Thermal correlation of the spin-½ Heisenberg ferromagnet on the chain at T = 5

The infinite chain has a site at each integer. Bonds join sites that differ by 1. Each site has Pauli matrices σ = (X, Y, Z), and H is the sum of −σᵢ·σⱼ over bonds. Bound ⟨Z₁Z₂⟩, where spin 1 is on the site at 0 and spin 2 is on the site at 1, in any equilibrium state at temperature T = 5 that has all of H's symmetries.

Bounds are rounded outwards (lower ones down, upper ones up), unless marked "about". Gaps come from the printed numbers.

In equilibrium no local operator a can lower the free energy, which gives the energy–entropy balance ⟨a†[H,a]⟩/T ≥ ⟨a†a⟩ ln(⟨a†a⟩/⟨aa†⟩). The right side is convex, and so at least its tangent (1 + t)⟨a†a⟩ − c⟨aa†⟩ whenever c ≥ eᵗ.

Let spins 3 and 4 be those at positions −1 and 2. Then [H, Z₁] = 2iY₁X₂ + 2iY₁X₃ − 2iX₁Y₂ − 2iX₁Y₃, and so on. Symmetry, with complex conjugation, reduces the averages needed below to m₁ = ⟨Z₁Z₂⟩ and m₂ = ⟨Z₂Z₃⟩. Each inequality is scaled to whole numbers.

For a lower bound:
a = X₁X₂ − Y₁Y₂ has ⟨a†a⟩ = 2 + 2m₁, ⟨aa†⟩ = 2 + 2m₁ and ⟨a†[H,a]⟩ = 16m₁ + 8m₂, and with t = 0, c = 1 gives 2m₁ + m₂ ≥ 0.
a = X₂ − X₁ − iY₁Z₂ + iZ₁Y₂ has ⟨a†a⟩ = 4 − 12m₁, ⟨aa†⟩ = 4 + 4m₁ and ⟨a†[H,a]⟩ = −16 + 72m₁ − 24m₂, and with t = −1/4, c = 11/14 gives −107 + 929m₁ − 168m₂ ≥ 0.
Added with weights 151, 1, these make −107 + 1231m₁ − 17m₂ ≥ 0. As no m exceeds 1 in size, m₁ ≥ 90/1231, about 0.073.

For an upper bound:
a = X₁X₂ + Y₁Y₂ + Z₁Z₂ has ⟨a†a⟩ = 3 − 6m₁, ⟨aa†⟩ = 3 − 6m₁ and ⟨a†[H,a]⟩ = 24m₁ − 24m₂, and with t = 0, c = 1 gives m₁ − m₂ ≥ 0.
a = X₂ − X₁ + iY₁Z₂ − iZ₁Y₂ has ⟨a†a⟩ = 4 + 4m₁, ⟨aa†⟩ = 4 − 12m₁ and ⟨a†[H,a]⟩ = 16 + 40m₁ + 8m₂, and with t = 1, c = 11/4 gives 31 − 165m₁ + 8m₂ ≥ 0.
Added with weights 6, 1, these make 31 − 159m₁ + 2m₂ ≥ 0. As no m exceeds 1 in size, m₁ ≤ 11/53, about 0.208.

Imposing this for every a on k connected sites, at 12 equally spaced t up to ±1.1, with stationarity and positive density matrices on k + 1 sites, is a semidefinite program. Gaps are relative to a 14-site cluster's uncertified 0.15.
k | shapes of k sites | unknown averages | m₁ ≥ | m₁ ≤ | gap | time
1 | 1 | 1 | −0.004 | 0.334 | 225% | 0.2 s
2 | 1 | 2 | 0.086 | 0.196 | 73% | 0.09 s
3 | 1 | 7 | 0.122 | 0.177 | 37% | 0.2 s
4 | 1 | 16 | 0.140 | 0.169 | 19% | 4 s

At k = 4, the range is [−0.623, 0.334] without the balance inequalities, [0.140, 0.270] with only the negative t, [0.108, 0.169] with only the positive t, and [0.137, 0.173] with four t up to ±0.9. Leaving out stationarity changes neither end by as much as 0.001. At other temperatures, with the t spaced to suit, it is [0.046, 0.049] at T = 20, [0.084, 0.094] at T = 10, [0.194, 0.261] at T = 5/2 and [0.224, 0.317] at T = 5/4.